Orientation of trifluoro(methyl)silane in 80 kV/cm and 80 GW/cm²

Treat trifluoro(methyl)silane (SMILES C[Si](F)(F)F) as a rigid symmetric top with B = 3.585 GHz. A static field of 80 kV/cm acts on its dipole of 2.71 D, and a nonresonant laser of 80 GW/cm², polarized along that field, acts on its polarizability anisotropy of 0.73 Å³ (B3LYP/def2-SVPD). The coupling is 0.5034 GHz per D·kV/cm and 0.3163 GHz per Å³·GW/cm². In units of B, rounded, with constants dropped and nuclear spin ignored,

H = J² − 30.4 cos θ − 5.15 cos²θ,

where θ is the angle between axis and field. The angular momentum J has projection M = 3 on the field and K = −2 on the axis. Bound the lowest energy E in this sector, and its ⟨cos θ⟩. All claims are about this model, not about experiment.

Bounds, including derived ones and the tabulated min U and max U, are rounded outwards (lower ones down, upper ones up). Slacks come from the printed numbers.

Put c = cos θ and write the state's θ dependence as (1 − c)^(5/2)(1 + c)^(1/2)f(c). Then H takes f to −(1 − c²)f″ + (4 + 8c)f′ + (12 − 30.4c − 5.15c²)f. Dropping the derivatives gives E ≥ −23.55, from c = 1. The field-free state f = 1 has ⟨c⟩ = −0.5 and ⟨c²⟩ = 1/3, so E ≤ 25.49.

For f = exp(∫W dc) the local energy is

U = 12 − 30.4c − 5.15c² + (4 + 8c)W − (1 − c²)(W′ + W²),

and Barta's inequalities put E between its least and greatest values on [−1, 1]. The least is concave in W, so finding a good polynomial W is a convex problem.

W = 3.4 gives U = 14.04 − 3.2c + 6.41c², with minimum 13.641 at c = 0.25.

W = 3.521 − 0.39c gives U ≈ 14.0766 − 1.0456c + 3.5853c² − 2.7464c³ + 0.1521c⁴, with minima 13.989 at c = 0.18 and 14.022 at c = 1.

W = 3.5994 − 0.688c + 0.27c² gives U ≈ 14.12992 + 0.05597c + 0.27666c² − 1.88125c³ + 2.34412c⁴ − 0.37152c⁵ + 0.0729c⁶, with minima 14.1280 at c = −0.06 and 14.1279 at c = 0.51.

In the table, Ritz's upper bound uses a polynomial f of one degree more than W. Degree 25 gives E ≤ 14.15094822, which is 11.3 below the field-free state's energy. Slack is the distance from min U up to that bound, relative to 11.3. The moments are those of the dual optimum, an uncertified distribution on the lowest points of U.

degree of W | min U | slack | max U | Ritz | ⟨c⟩ | ⟨c²⟩ | time
0 | 13.64 | 4.5% | 23.7 | 18.9 | 0.277 | 0.077 | 30 ms
1 | 13.98 | 1.5% | 21.7 | 15.7 | 0.258 | 0.121 | 50 ms
2 | 14.127 | 0.21% | 19.1 | 14.45 | 0.253 | 0.136 | 70 ms
3 | 14.1418 | 0.081% | 17.9 | 14.189 | 0.252 | 0.137 | 100 ms
5 | 14.15002 | 0.0082% | 16.0 | 14.15111 | 0.252 | 0.138 | 100 ms
7 | 14.15082 | 0.0011% | 14.96 | 14.15094838 | 0.252 | 0.138 | 200 ms
10 | 14.1509410 | 6.4×10⁻⁵% | 14.33 | 14.15094822 | 0.252 | 0.138 | 400 ms

The state of degree 25 has ⟨c⟩ = 0.252 and ⟨c²⟩ = 0.138. Altogether 14.1509410 ≤ E ≤ 14.15094822, or about 50.73 GHz for trifluoro(methyl)silane. Barta's lower bound is closer than Ritz's upper one at degree 0, 1, 2 and 3. The constant W = 30.4/8 would make U flat, and the bound exact, if the cos²θ coupling were W² ≈ 14.4 in place of 5.15.

E is concave in the coupling x = 30.4 of cos θ, with slope −⟨cos θ⟩. Lower bounds on either side (each from its own W), with the Ritz bound at x (rounded up), therefore enclose the slope. W of degree 0 gives E ≥ 15.7 at x = 20.4 and E ≥ 10.3 at 40.4, so (15.7 − 14.2)/10 ≤ ⟨cos θ⟩ ≤ (14.2 − 10.3)/10, or 0.15 ≤ ⟨cos θ⟩ ≤ 0.39. W of degree 1 gives E ≥ 14.7 at x = 27.4 and E ≥ 13.16 at 33.4, so (14.7 − 14.16)/3 ≤ ⟨cos θ⟩ ≤ (14.16 − 13.16)/3, or 0.18 ≤ ⟨cos θ⟩ ≤ 0.34. W of degree 10 gives E ≥ 14.158496 at x = 30.37 and E ≥ 14.143373 at 30.43, so (14.158496 − 14.150949)/0.03 ≤ ⟨cos θ⟩ ≤ (14.150949 − 14.143373)/0.03, or 0.25156 ≤ ⟨cos θ⟩ ≤ 0.25254. The mean dipole of trifluoro(methyl)silane along the field is between 0.6817 and 0.6844 D.

Gaps and ratios use the printed bounds unless stated. Intermediate decimals and uncertified values are each rounded from full precision. The final lower bound is the table's at degree 10.